Raising a lower bound with T1 and T2 operators, a few at a time: one N–H σ bond and one N–O σ bond of methoxyamine with its C–O–N–H7 dihedral at 120°

Methoxyamine (CH₅NO, SMILES CON), turned about its O–N bond so that the dihedral C–O–N–H7 is 120° (from 123°). Bond lengths in Å: O–N 1.43; N–H8 1.02. We keep 4 electrons in 4 delocalized RHF/cc-pVDZ orbitals, named by their main parts, and freeze the other 22. Filled in the mean field: 1 = σ(O–N) + σ(N–H8), 2 = σ(O–N) − σ(N–H8). Empty: 3 = σ*(O–N), 4 = σ*(N–H8).

Let a_p and b_p remove an up and a down electron from orbital p, and E_pq = a_p†a_q + b_p†b_q. Then H = Σ h_pq E_pq + ½ Σ (pq|rs) (E_pq E_rs − δ_qr E_ps) is defined by these rounded integrals, with h_pq = h_qp and (pq|rs) = (qp|rs) = (rs|pq). Any others are set to zero. That can drop small repulsion integrals, apart from their mean field, which we add to h. With that and the rounding, this H is only a model of the active space. Energies are in millihartree.
h11 = −2675, h22 = −2310, h33 = −1686, h44 = −1431, h12 = 13, h13 = 203, h14 = −153, h23 = 35, h24 = 164, h34 = −7
(11|11) = 679, (11|22) = 589, (11|33) = 631, (11|44) = 540, (22|22) = 585, (22|33) = 559, (22|44) = 560, (33|33) = 696, (33|44) = 467, (44|44) = 656
(12|12) = 159, (13|13) = 132, (14|14) = 63, (23|23) = 104, (24|24) = 115, (34|34) = 30
(11|12) = 15, (11|13) = −70, (11|14) = 66, (11|23) = 16, (11|24) = −54, (11|34) = −9, (22|12) = −29, (22|13) = −30, (22|14) = 35, (22|23) = −15, (22|24) = −46, (22|34) = 9, (33|12) = 99, (33|13) = −27, (33|14) = 73, (33|23) = 43, (33|24) = −86, (33|34) = 29, (44|12) = −126, (44|13) = −82, (44|14) = 13, (44|23) = −79, (44|24) = −18, (44|34) = −17
(12|13) = 52, (12|14) = 10, (12|23) = 72, (12|24) = −17, (12|34) = 31, (13|14) = −32, (13|23) = 83, (13|24) = 46, (13|34) = 13, (14|23) = 6, (14|24) = −71, (14|34) = 5, (23|24) = 25, (23|34) = −4, (24|34) = −33

E₀ is the lowest energy of this finite-basis H for 4 electrons with total spin 0. ⟨H⟩ is linear in the moments γ_pq = ⟨E_pq⟩ and Γ(pq|rs) = ⟨E_pq E_rs⟩ − δ_qr γ_ps, the spin-free one- and two-electron reduced density matrices (RDMs). As H is real, we can take the state to be real, with γ_pq = γ_qp and Γ(pq|rs) = Γ(rs|pq) = Γ(qp|sr). Minimizing ⟨H⟩ over all values of the moments that meet a chosen set of necessary conditions is a semidefinite program, and gives a lower bound (the variational 2-RDM method, or bootstrap).

Our operators are the excitations E_pq, the triplet excitations M_pq = √6 b_p†a_q, the singlet pairs S_pq = b_q a_p + b_p a_q, the triplet pairs T_pq = √6 a_q a_p, the hole pairs S† and T†, and c_p = √2 a_p and c†. The square roots only clear fractions. Averaging a state over all directions of its spin leaves γ and Γ unchanged, so we always do so, for trial states too. Then γ and Γ determine the averages of our operators' products, through ⟨a_p†a_q⟩ = γ_pq/2, ⟨a_p†b_r†b_s a_q⟩ = [2Γ(pq|rs) + Γ(ps|rq)]/6 and ⟨a_p†a_r†a_s a_q⟩ = [Γ(pq|rs) − Γ(ps|rq)]/6, and the same with a and b exchanged.

The N-representability conditions that we impose are:
- Sum rules, two for the number of electrons and one for the total spin: Σ γ_pp = 4, Σ_r Γ(pq|rr) = 3γ_pq and Σ_r Γ(pr|rq) = 0.
- The square O†O has ⟨O†O⟩ ≥ 0 for every real combination O of the operators in a chosen basis, so that their moment matrix ⟨A†B⟩ is positive semidefinite. It has a block for each type of operator, and the constant 1 counts as type E. Complete blocks give the P (S, T), Q (S†, T†) and G (E, M) conditions.

For a cubic operator O, the three-body terms cancel in the anticommutator {O†, O} = O†O + OO†, which we take as its square. So ⟨{O†, O}⟩ ≥ 0 is one more condition on the same moments (Erdahl). Cubic operators in the basis get blocks of their own, with entries ⟨{A†, B}⟩. The blocks Ec and Ma hold the products E_pq c_r (spin 1/2) and M_pq a_r (spin 3/2), and if complete they give the T2 condition. Sc and Ta hold S_pq c_r (spin 1/2) and T_pq a_r (spin 3/2), and give T1. Not all are independent, as S_pq c_r + S_qr c_p + S_rp c_q = 0.

This H is small enough to diagonalize, so we do that first. To make a trial state, we take the main kets of the exact lowest state, and optimize and round their amplitudes. This trial state, which we don't normalize, gives an upper bound. In its kets, pq creates the singlet pair a_p†b_q† + a_q†b_p†, and pp creates a_p†b_p†.
ψ = 1000|11 22⟩ − 66|11 33⟩ − 65|11 44⟩ − 65|22 33⟩ + 51|12 33⟩ − 38|12 44⟩ − 27|22 44⟩ + 15|22 34⟩ − 14|11 34⟩ − 12|13 24⟩ + 11|33 44⟩ + 8|12 34⟩ − 6|11 23⟩ − 4|14 22⟩ − 3|13 22⟩ + 3|14 33⟩ + 2|23 44⟩
Its energy is U ≈ −6711.169, and its correlation energy, counted from its first ket, is 43. The orbitals hold 1.98, 1.97, 0.03 and 0.02 electrons. By the gap we mean U minus the lower bound, and by a gain or loss a rise or fall of the lower bound. We also use E₀ to judge our progress and decide when to stop.

We start with every linear and quadratic operator in the basis. The bound is then −6712.255.

At each step we look for single operators or small groups that would rule out the current minimizer, and shortlist them, mainly by cheap estimates that use ψ. We try each candidate by solving again, and keep the one that raises the bound most per operator. Those that we show or work through are picked afterwards: the winner, and a sample that favours large gains and violations. Choices are made before rounding, and ties or very near ties are broken arbitrarily. Gains, losses and computed bounds follow from the rounded gaps, so a very small gain or loss shows as zero. Moments, matrix entries, weights and other diagnostics are each rounded from unrounded values, so they can disagree in the last digits, or show as zero when small. Numbers are computed in floating point unless they are called proved. Proved bounds are rounded outwards, and the windows between them come from the printed numbers, as do percentages. By the minimizer we mean the optimal moments, taken near their analytic centre if they aren't unique.

The dual solution is a certificate: it writes ⟨H⟩ as the bound plus nonnegative terms, such as weighted squares. A term's slack is its value in ψ, so the slacks add up to the gap and show where the bound, or ψ, falls short. In a tight certificate, an operator's square can therefore have a large weight only if the operator nearly annihilates ψ. A certificate's split into squares isn't unique, so squares that we quote in different places can come from different splits. If a square averages to −v at the minimizer, forcing it up to zero should raise the bound by about kv²/2, where k is its stiffness. A new operator often gains more than that, since it allows other squares too. One extra solve gives the stiffness of every square: 1/k = gᵀ(∇²Φ)⁻¹g, where g is the gradient of that average with respect to the independent moments, and Φ = −μ Σ log det is the interior-point solver's barrier, summed over the blocks and scalar inequalities, at the central path's point with μ = gap/200.

Step 1. The gap is 1.086. We try 22 candidates, and show 7.
add | lowest eigenvector of the enlarged matrix | eigenvalue −v | eigenvector's square in ψ | k | kv²/2 | gain
M12a3, M33a4 | M33a4 − 0.2 M12a3 | −0.0011 | 0.00036 | 81000 | 0.049 | 0.059
M31a3, M41a3, M41a4 | 0.7 M41a4 − 0.6 M31a3 − 0.5 M41a3 | −0.0059 | 0.0015 | 8100 | 0.14 | 0.113
M31a4, M32a3 | 0.9 M32a3 + 0.3 M31a4 | −0.0034 | 0.00018 | 55000 | 0.32 | 0.232
M32a3, M32a4 | 0.9 M32a3 + 0.4 M32a4 | −0.0031 | 0.0011 | 21000 | 0.10 | 0.078
M41a4, M42a3 | 0.9 M41a4 + 0.3 M42a3 | −0.0034 | 0.00013 | 43000 | 0.25 | 0.247
S13c4, S33c2 | S13c4 − 0.2 S33c2 | −0.0021 | 0.00032 | 64000 | 0.14 | 0.150
S34c2, S44c2 | 0.9 S34c2 + 0.4 S44c2 | −0.0044 | 0.0013 | 14000 | 0.14 | 0.111
We keep M41a4 and M42a3. Since M42a3 takes an electron from the nearly empty σ*(O–N), and its adjoint takes an electron from the nearly empty σ*(N–H8), both nearly annihilate ψ, and its square averages to only 0.073 there. The new certificate has M42a3 in the square of M41a4 + 0.34 M42a3, with weight 134.

Step 2. The gap is 0.839. We try 28 candidates, and show 6.
For A = M11a2 and B = M41a4,
⟨{A†, A}⟩ = 3γ11 − 3Γ(11|11) − Γ(11|22) − 2Γ(12|21) = 0.0001
⟨{A†, B}⟩ = −Γ(12|44) − 2Γ(14|42) = 0.0028, ⟨{B†, B}⟩ = 3γ44 − Γ(11|44) − 2Γ(14|41) − 3Γ(44|44) = 0.008
So O = A − 0.3B has ⟨{O†, O}⟩ = −0.00086, against 0.0013 in ψ.
Adding M11a2 would give the enlarged matrix the lowest eigenvalue −0.00084, whose eigenvector's square has stiffness 52000, which suggests a gain of 0.018. It gains 0.018.
Other candidates:
add | eigenvector | −v | in ψ | k | kv²/2 | gain
M11a2, M21a2 | 0.7 M11a2 − 0.7 M21a2 + 0.1 M42a3 − 0.06 M41a4 | −0.0020 | 0.00021 | 98000 | 0.20 | 0.191
M11a2, M31a3 | 0.8 M11a2 + 0.6 M31a3 − 0.05 M42a3 − 0.03 M41a4 | −0.0021 | 0.00023 | 110000 | 0.24 | 0.191
M12a4 | 0.9 M41a4 + 0.3 M42a3 + 0.05 M12a4 | −0.000086 | 0.00020 | 630000 | 0.002 | 0.006
M21a4 | 0.9 M41a4 + 0.3 M42a3 − 0.04 M21a4 | −0.00010 | 0.00021 | 630000 | 0.003 | 0.007
S22c3, S23c1 | S23c1 − 0.3 S22c3 | −0.0025 | 0.00050 | 42000 | 0.13 | 0.112
We keep M11a2 and M21a2.

Step 3. The gap is 0.648. We try 26 candidates, and show 9.
Terms with most slack, taking at most one from each block: the square of E12 − 0.78 E44 + 0.62 E23 + 0.54 E33 + … with weight 145 has 0.20; the square of S33 + 0.24 S44 + 0.14 S34 − 0.11 S23 + … with weight 142 has 0.06.
(a) The minimizer has Γ(33|44) = 0.0053 (0.0025 in ψ) and Γ(34|34) = 0.0062 (0.0042 in ψ; coefficient 30 in ⟨H⟩, counting every term with this moment). For A = M41a3, B = M42a3, C = M31a4 and D = M13a4,
⟨{A†, A}⟩ = 3γ44 + Γ(11|33) − 2Γ(11|44) − Γ(13|31) − Γ(14|41) − 2Γ(33|44) − Γ(34|43) = 0.0512
⟨{A†, B}⟩ = Γ(12|33) − 2Γ(12|44) − Γ(13|32) − Γ(14|42) = −0.0589, ⟨{B†, B}⟩ = 3γ44 + Γ(22|33) − 2Γ(22|44) − Γ(23|32) − Γ(24|42) − 2Γ(33|44) − Γ(34|43) = 0.0712
⟨{A†, C}⟩ = −3Γ(34|34) = −0.0185, ⟨{B†, C}⟩ = 0, ⟨{C†, C}⟩ = 3γ33 − 2Γ(11|33) + Γ(11|44) − Γ(13|31) − Γ(14|41) − 2Γ(33|44) − Γ(34|43) = 0.072
⟨{A†, D}⟩ = 3Γ(14|14) = −0.178, ⟨{B†, D}⟩ = 3Γ(14|24) = 0.224, ⟨{C†, D}⟩ = −3Γ(13|13) = 0.42, ⟨{D†, D}⟩ = 3γ11 − 2Γ(11|33) − 2Γ(11|44) − Γ(13|31) − Γ(14|41) + Γ(33|44) − Γ(34|43) = 5.87
So O = A + 0.9B + 0.4C − 0.04D has ⟨{O†, O}⟩ = −0.0064, against 0.00089 in ψ.
Adding M13a4, M31a4 and M41a3 would give eigenvalue −0.0036 and stiffness 36000, so we expect 0.23. They gain 0.309, and separately they gain 0.009, 0.042 and 0.028.
(b) For A = M11a4, B = M21a4 and C = M12a3,
⟨{A†, A}⟩ = 3γ11 − 3Γ(11|11) − Γ(11|44) − 2Γ(14|41) = 0.0242
⟨{A†, B}⟩ = 3γ12 − 3Γ(11|12) − 2Γ(12|44) − Γ(14|42) = −0.0303, ⟨{B†, B}⟩ = 3γ22 − 2Γ(11|22) + Γ(11|44) − Γ(12|21) − Γ(14|41) − 2Γ(22|44) − Γ(24|42) = 0.054
⟨{A†, C}⟩ = Γ(12|43) − Γ(13|42) = −0.0234, ⟨{B†, C}⟩ = 0, ⟨{C†, C}⟩ = 3γ11 − 2Γ(11|22) − 2Γ(11|33) − Γ(12|21) − Γ(13|31) + Γ(22|33) − Γ(23|32) = 0.055
So O = A + 0.5B + 0.4C has ⟨{O†, O}⟩ = −0.0025, against 0.0011 in ψ.
Adding M11a4, M12a3 and M21a4 would give eigenvalue −0.0040 and stiffness 9000, so we expect 0.072. They gain 0.112, and separately they gain 0.009, 0.032 and 0.031.
Gains from other candidates: M11a3 → 0.016; M21a4 and M31a4 → 0.094; M32a4 → 0.052; M33a4 → 0.014; M41a3 → 0.028; M43a4 → 0.024; S33c2, S34c1 and S44c2 → 0.061.
We keep M13a4, M31a4 and M41a3. The new certificate has M13a4 in the square of M41a3 + 0.83 M42a3 − 0.38 M41a4 − 0.03 M13a4 + …, with weight 71.

Step 4. The gap is 0.339. We try 24 candidates, and show 7.
Slack in each block or other part of the certificate, leaving out any that rounds to zero: E 0.220, M 0.020, S 0.018, S† 0.016, T 0.010, T† 0.010, Ma 0.045.
Terms with most slack: the square of E23 + 0.85 E13 + 0.44 E12 − 0.38 E44 + … with weight 205 has 0.12; the square of M42a3 + 0.97 M41a3 + 0.48 M41a4 − 0.36 M11a2 + … with weight 59 has 0.029.
The minimizer has Γ(11|23) = −0.026 (−0.022 in ψ; coefficient 32 in ⟨H⟩). For A = M11a2, B = M21a2, C = M31a4 and D = M22a3,
⟨{A†, A}⟩ = 3γ11 − 3Γ(11|11) − Γ(11|22) − 2Γ(12|21) = 0.00191
⟨{A†, B}⟩ = 3γ12 − 3Γ(11|12) − 3Γ(12|22) = −0.00023, ⟨{B†, B}⟩ = 3γ22 − Γ(11|22) − 2Γ(12|21) − 3Γ(22|22) = 0.00261
⟨{A†, C}⟩ = −Γ(12|43) − 2Γ(13|42) = −0.00964, ⟨{B†, C}⟩ = −Γ(22|34) − 2Γ(23|42) = −0.00630, ⟨{C†, C}⟩ = 3γ33 − 2Γ(11|33) + Γ(11|44) − Γ(13|31) − Γ(14|41) − 2Γ(33|44) − Γ(34|43) = 0.0729
⟨{A†, D}⟩ = Γ(11|23) + 2Γ(12|31) = −0.0015, ⟨{B†, D}⟩ = 2Γ(12|23) + Γ(13|22) = −0.0032, ⟨{C†, D}⟩ = 0, ⟨{D†, D}⟩ = 3γ22 − 3Γ(22|22) − Γ(22|33) − 2Γ(23|32) = 0.028
So O = A + 0.6B + 0.2C + 0.1D has ⟨{O†, O}⟩ = −0.00028, against 0.00015 in ψ.
Adding M22a3 would give eigenvalue −0.00029 and stiffness 420000, so we expect 0.018. It gains 0.023.
Other candidates:
add | eigenvector | −v | in ψ | k | kv²/2 | gain
M21a4, M32a3 | 0.6 M11a2 − 0.5 M32a3 − 0.5 M41a3 − 0.3 M42a3 + … | −0.00078 | 0.00011 | 160000 | 0.049 | 0.079
M22a4, M33a4, M42a4 | 0.7 M42a4 + 0.4 M11a2 − 0.3 M41a3 + 0.3 M33a4 + … | −0.0019 | 0.00015 | 22000 | 0.040 | 0.089
M22a4, M42a4 | 0.8 M42a4 + 0.4 M11a2 − 0.3 M41a3 − 0.2 M31a4 + … | −0.0014 | 0.00018 | 49000 | 0.048 | 0.075
M23a4, M32a4 | 0.8 M32a4 − 0.4 M31a4 + 0.3 M41a4 + 0.2 M21a2 + … | −0.0010 | 0.00022 | 53000 | 0.027 | 0.046
M42a4 | 0.8 M42a4 − 0.4 M41a3 + 0.3 M11a2 − 0.2 M31a4 + … | −0.00079 | 0.00037 | 55000 | 0.017 | 0.024
S14c3, S24c3 | 0.9 S14c3 + 0.4 S24c3 | −0.00027 | 0.00024 | 230000 | 0.008 | 0.008
We keep M21a4 and M32a3. Since M21a4 takes an electron from the nearly empty σ*(N–H8), and its adjoint puts an electron into the nearly full σ(O–N) + σ(N–H8), both nearly annihilate ψ, and its square averages to only 0.052 there. The new certificate has M21a4 in the square of M11a2 − 0.43 M32a3 − 0.42 M41a3 − 0.07 M21a4 + …, with weight 153, and its cross terms with M21a4 supply −27 of the coefficient −66 of Γ(24|34) in ⟨H⟩.

Step 5. The gap is 0.260. We try 22 candidates, and show 7.
The minimizer has Γ(33|33) = 0.02747 (0.02719 in ψ) and Γ(13|42) = 0.0112 (0.0106 in ψ; coefficient 92 in ⟨H⟩). For A = M32a3, B = M43a4, C = M31a4 and D = M21a4,
⟨{A†, A}⟩ = 3γ33 − Γ(22|33) − 2Γ(23|32) − 3Γ(33|33) = 0.00793
⟨{A†, B}⟩ = Γ(23|44) + 2Γ(24|43) = 0.00103, ⟨{B†, B}⟩ = 3γ44 − Γ(33|44) − 2Γ(34|43) − 3Γ(44|44) = 0.00199
⟨{A†, C}⟩ = Γ(12|43) − Γ(13|42) = −0.02406, ⟨{B†, C}⟩ = −3Γ(13|43) = −0.00207, ⟨{C†, C}⟩ = 3γ33 − 2Γ(11|33) + Γ(11|44) − Γ(13|31) − Γ(14|41) − 2Γ(33|44) − Γ(34|43) = 0.0739
⟨{A†, D}⟩ = 0, ⟨{B†, D}⟩ = −Γ(12|43) − 2Γ(13|42) = −0.00950, ⟨{C†, D}⟩ = 3γ23 − 2Γ(11|23) − Γ(12|31) − 2Γ(23|44) − Γ(24|43) = 0.0012, ⟨{D†, D}⟩ = 3γ22 − 2Γ(11|22) + Γ(11|44) − Γ(12|21) − Γ(14|41) − 2Γ(22|44) − Γ(24|42) = 0.0530
So O = A − 0.9B + 0.3C − 0.2D has ⟨{O†, O}⟩ = −0.00042, against 0.00027 in ψ.
Adding M43a4 would give eigenvalue −0.00056 and stiffness 13000, so we expect 0.002. It gains 0.018.
Other candidates:
add | eigenvector | −v | in ψ | k | kv²/2 | gain
M11a3, M11a4 | 0.7 M11a2 + 0.4 M11a4 − 0.4 M11a3 + 0.3 M21a4 + … | −0.0011 | 0.00016 | 32000 | 0.019 | 0.045
M11a3, M21a3 | 0.6 M21a2 − 0.5 M11a3 + 0.4 M41a3 + 0.4 M21a3 + … | −0.0010 | 0.00045 | 21000 | 0.011 | 0.039
M11a3, M21a3, M31a2 | 0.6 M21a3 − 0.4 M11a3 + 0.4 M21a2 + 0.3 M41a3 + … | −0.0018 | 0.00004 | 13000 | 0.021 | 0.094
M11a4, M22a3 | 0.7 M11a2 + 0.4 M11a4 + 0.4 M22a3 + 0.3 M21a4 + … | −0.0010 | 0.00015 | 33000 | 0.017 | 0.038
M12a3 | 0.8 M21a2 − 0.3 M32a3 + 0.3 M41a3 + 0.06 M12a3 + … | −0.000065 | 0.000076 | 180000 | <0.001 | 0.001
M32a4 | 0.7 M41a3 + 0.6 M42a3 − 0.4 M32a3 + 0.2 M32a4 + … | −0.00018 | 0.000019 | 1000000 | 0.016 | 0.018
We keep M11a3, M21a3 and M31a2. To see why M21a3 and M31a2 go together, note that M21a3|11 33⟩ = −M31a2|11 22⟩. These kets have amplitudes −66 and 1000 in ψ, so they cancel in M21a3 − 0.066 M31a2. Its square averages to 0.0066 in ψ, against 0.032 for M21a3 alone.

Step 6. The gap is 0.166. We try 18 candidates.
Terms with most slack: the square of E13 + 0.69 E23 + 0.66 E24 − 0.36 E14 + … with weight 159 has 0.051; the square of M13 + 0.41 M23 − 0.21 M33 + 0.17 M14 + … with weight 110 has 0.032.
As a check, we then solve for each operator not yet in block Ma, with these gains: M11a4 → 0.023; M12a3 → 0.036; M12a4 → 0.016; M22a3 → 0.026; M22a4 → 0.024; M23a4 → 0.033; M31a3 → 0.000; M32a4 → 0.031; M33a4 → 0.021; M41a2 → 0.008; M42a4 → 0.000; M43a4 → 0.026.
The best of these is also the best of our candidates. We keep M12a3, which takes two electrons from σ(O–N) − σ(N–H8) and σ*(O–N) and puts one into σ(O–N) + σ(N–H8). The new certificate has M12a3 in the square of M11a3 + 0.62 M12a3 − 0.34 M21a4 + 0.28 M21a3 + …, with weight 94, and its cross terms with M12a3 supply 116 of the coefficient 198 of Γ(12|33) in ⟨H⟩.

Step 7. The gap is 0.130. We try 16 candidates, and show 9.
Slack by part: E 0.066, M 0.015, S 0.010, S† 0.012, Ma 0.027.
The minimizer has Γ(13|34) = 0.00040 (0.00072 in ψ; coefficient 26 in ⟨H⟩) and Γ(14|33) = −0.0012 (−0.0008 in ψ; coefficient 146 in ⟨H⟩). For A = M41a4, B = M33a4, C = M42a3 and D = M11a3,
⟨{A†, A}⟩ = 3γ44 − Γ(11|44) − 2Γ(14|41) − 3Γ(44|44) = 0.0077
⟨{A†, B}⟩ = −2Γ(13|34) − Γ(14|33) = 0.00039, ⟨{B†, B}⟩ = 3γ33 − 3Γ(33|33) − Γ(33|44) − 2Γ(34|43) = 0.0021
⟨{A†, C}⟩ = Γ(12|43) − Γ(13|42) = −0.0236, ⟨{B†, C}⟩ = 3Γ(24|34) = 0.0025, ⟨{C†, C}⟩ = 3γ44 + Γ(22|33) − 2Γ(22|44) − Γ(23|32) − Γ(24|42) − 2Γ(33|44) − Γ(34|43) = 0.074
⟨{A†, D}⟩ = −Γ(13|44) − 2Γ(14|43) = 0.0007, ⟨{B†, D}⟩ = Γ(11|34) + 2Γ(13|41) = −0.0066, ⟨{C†, D}⟩ = −Γ(11|24) − 2Γ(12|41) = −0.0025, ⟨{D†, D}⟩ = 3γ11 − 3Γ(11|11) − Γ(11|33) − 2Γ(13|31) = 0.025
So O = A − 0.9B + 0.3C − 0.2D has ⟨{O†, O}⟩ = −0.0015, against 0.00034 in ψ.
Adding M33a4 would give eigenvalue −0.0012 and stiffness 41000, so we expect 0.030. It gains 0.030.
Other candidates:
add | eigenvector | −v | in ψ | k | kv²/2 | gain
M11a4 | 0.5 M11a4 + 0.4 M41a4 + 0.4 M11a2 + 0.4 M21a2 + … | −0.00087 | 0.00022 | 55000 | 0.021 | 0.025
M11a4, M31a3 | 0.5 M31a3 − 0.5 M11a4 − 0.3 M21a4 − 0.3 M11a2 + … | −0.0014 | 0.00023 | 28000 | 0.027 | 0.025
M11a4, M31a3, M33a4 | 0.5 M31a3 + 0.5 M33a4 − 0.4 M41a4 − 0.4 M11a4 + … | −0.0019 | 0.00014 | 16000 | 0.029 | 0.033
M22a3 | 0.7 M22a3 − 0.4 M32a3 + 0.3 M41a4 + 0.3 M42a3 + … | −0.00021 | 0.000042 | 750000 | 0.017 | 0.028
M22a4 | 0.5 M22a4 − 0.5 M11a2 − 0.4 M21a2 − 0.4 M32a3 + … | −0.00084 | 0.00018 | 36000 | 0.013 | 0.020
M23a4 | 0.6 M41a3 − 0.5 M32a3 + 0.5 M42a3 + 0.01 M23a4 + … | −0.00024 | 0.000012 | 1000000 | 0.029 | 0.021
M32a4 | 0.5 M41a3 + 0.4 M42a3 + 0.4 M21a3 + 0.3 M32a4 + … | −0.00023 | 0.000010 | 700000 | 0.019 | 0.017
M43a4 | 0.7 M43a4 − 0.5 M32a3 + 0.4 M41a4 + 0.3 M42a3 + … | −0.00021 | 0.000049 | 550000 | 0.012 | 0.028
We keep M33a4, which takes two electrons from σ*(O–N) and σ*(N–H8) and puts one into σ*(O–N). The new certificate has M33a4 in the square of M33a4 + 0.73 M11a2 − 0.22 M12a3 − 0.14 M41a4 + …, with weight 93, and its cross terms with M33a4 supply 26 of the coefficient 146 of Γ(14|33) in ⟨H⟩.

Step 8. The gap is 0.100. We try 17 candidates, and show 7.
add | eigenvector | −v | in ψ | k | kv²/2 | gain
M11a4, M12a4 | 0.6 M11a4 + 0.4 M11a2 + 0.4 M41a4 − 0.3 M21a2 + … | −0.00037 | 0.000042 | 74000 | 0.005 | 0.020
M11a4, M12a4, M22a4 | 0.4 M11a4 − 0.4 M22a4 + 0.4 M11a2 + 0.4 M41a4 + … | −0.00047 | 0.000027 | 45000 | 0.005 | 0.020
M12a4 | 0.7 M41a4 + 0.4 M11a2 − 0.3 M21a3 − 0.08 M12a4 + … | −0.000031 | 0.000064 | 1200000 | 0.001 | 0.002
M22a3 | 0.7 M22a3 − 0.4 M32a3 + 0.3 M21a3 − 0.3 M21a2 + … | −0.00011 | 0.000046 | 1000000 | 0.006 | 0.011
M22a4 | 0.6 M21a2 − 0.4 M11a2 − 0.4 M41a4 + 0.4 M22a4 + … | −0.000089 | 0.00015 | 100000 | <0.001 | 0.003
M23a4 | 0.5 M41a3 − 0.5 M32a3 + 0.5 M42a3 + 0.011 M23a4 + … | −0.00029 | 0.000010 | 680000 | 0.029 | 0.023
M32a4 | 0.5 M41a3 − 0.4 M32a3 + 0.4 M42a3 + 0.3 M32a4 + … | −0.00028 | 0.000008 | 770000 | 0.030 | 0.022
We keep M23a4, which takes two electrons from σ*(O–N) and σ*(N–H8) and puts one into σ(O–N) − σ(N–H8).

Step 9. The gap is 0.077. We try 16 candidates, and show 9.
Terms with most slack: the square of E24 + 0.93 E13 − 0.89 E14 + 0.4 E23 + … with weight 103 has 0.032; the square of M13 − 0.35 M14 + 0.28 M23 + 0.14 M11 + … with weight 69 has 0.015.
add | eigenvector | −v | in ψ | k | kv²/2 | gain
M11a4 | 0.7 M11a2 − 0.4 M41a3 + 0.3 M11a4 + 0.2 M41a4 + … | −0.000071 | 0.00010 | 300000 | 0.001 | 0.003
M11a4, M12a4, M41a2 | 0.5 M12a4 + 0.5 M21a2 − 0.4 M41a4 − 0.4 M11a4 + … | −0.00043 | 0.000019 | 51000 | 0.005 | 0.009
M12a4 | 0.7 M41a4 − 0.6 M21a2 − 0.2 M41a3 − 0.1 M12a4 + … | −0.000048 | 0.000061 | 430000 | <0.001 | 0.002
M12a4, M22a4 | 0.6 M22a4 − 0.5 M11a2 − 0.4 M41a4 + 0.4 M21a2 + … | −0.00031 | 0.000024 | 63000 | 0.003 | 0.006
M12a4, M41a2 | 0.5 M12a4 + 0.5 M21a2 + 0.5 M21a4 − 0.4 M41a4 + … | −0.00036 | 0.000016 | 54000 | 0.003 | 0.006
M22a3 | 0.6 M22a3 + 0.5 M41a3 + 0.4 M42a3 + 0.2 M21a3 + … | −0.00010 | 0.000009 | 180000 | 0.001 | 0.006
M22a4 | 0.7 M11a2 − 0.4 M41a3 − 0.3 M22a4 + 0.2 M41a4 + … | −0.000074 | 0.00010 | 260000 | 0.001 | 0.003
M32a4 | 0.6 M32a4 + 0.6 M21a3 − 0.4 M31a4 + 0.2 M12a3 + … | −0.000058 | 0.0000047 | 1000000 | 0.002 | 0.003
M43a4 | 0.7 M43a4 + 0.5 M41a3 + 0.4 M42a3 − 0.2 M32a3 + … | −0.00011 | 0.000011 | 150000 | 0.001 | 0.006
We keep M22a3, which takes two electrons from σ(O–N) − σ(N–H8) and σ*(O–N) and puts one into σ(O–N) − σ(N–H8). The new certificate has M22a3 in the square of M22a3 + 0.6 M11a2 + 0.56 M21a3 + 0.17 M21a4 + …, with weight 115, and its cross terms with M22a3 supply 39 of the coefficient 62 of Γ(12|43) in ⟨H⟩.

With 16 operators added, the bound is −6711.240 and the gap is 0.071. We stop here, because little is left to gain in this way.

To judge what completing one block would gain, we can add up kv²/2 over the negative eigenvectors that it would have at the last minimizer:
block | lowest eigenvalue | Σ kv²/2 | gain
Ec | −0.0012 | 0.056 | 0.062
Ma | −0.00017 | 0.003 | 0.007
Sc | −0.00018 | 0.003 | 0.007
Ta | 0 | 0 | 0.000
Completing every cubic block would leave a gap of 0.009.

To see which of the first 8 choices still matter, we take each out of the final basis in turn:
operators | gain when added | loss if removed now
M41a4, M42a3 | 0.247 | 0.040
M11a2, M21a2 | 0.191 | 0.064
M13a4, M31a4, M41a3 | 0.309 | 0.060
M21a4, M32a3 | 0.079 | 0.052
M11a3, M21a3, M31a2 | 0.094 | 0.144
M12a3 | 0.036 | 0.019
M33a4 | 0.030 | 0.013
M23a4 | 0.023 | 0.018

Call an orbital full if it holds over 1.5 electrons in ψ, empty if under 0.5, and otherwise half-full. This is what the bound loses when a whole class of operators is taken out of the basis, leaving aside the constant and any linear operators:
block | takes electrons from | puts them into | operators | loss
Ma | full, full | full | 2 | 0.064
Ma | empty, full | full | 5 | 0.208
Ma | empty, empty | full | 2 | 0.045
Ma | full, full | empty | 1 | 0.038
Ma | empty, full | empty | 5 | 0.139
Ma | empty, empty | empty | 1 | 0.013

The sum-of-squares certificate for the conditions that we chose, rounded to rational numbers and verified in exact arithmetic, proves E₀ ≥ −6711.241. These are some of its main squares:
weight | operator | slack
283 | S44 − 0.13 S34 − 0.07 S12 + 0.07 S22 + … | 0.006
178 | M41a4 + 0.46 M11a2 − 0.37 M41a3 + 0.33 M21a2 + … | 0.004
148 | M33a4 + 0.52 M11a3 − 0.43 M21a2 − 0.36 M21a3 + … | 0.002
129 | M11a2 − 0.81 M32a3 + 0.43 M22a3 − 0.34 M41a3 + … | 0.001
85 | M22a3 + 0.62 M21a3 + 0.5 M41a3 + 0.48 M42a3 + … | 0.002
47 | M11a3 + 0.64 M12a3 − 0.33 M21a4 + 0.31 M21a2 + … | 0.0003
Note that S44|11 44⟩ = S22|11 22⟩. These kets have amplitudes −65 and 1000 in ψ, so they cancel in S44 + 0.065 S22. Its square averages to 0.014 in ψ, against 0.031 for S44 alone.

With the trial state, we have proved −6711.241 ≤ E₀ ≤ −6711.169, a window of 0.072, or 0.17% of ψ's correlation energy. Our earlier diagonalization gave E₀ ≈ −6711.178, so the lower bound is off by 0.063 and the upper by 0.009.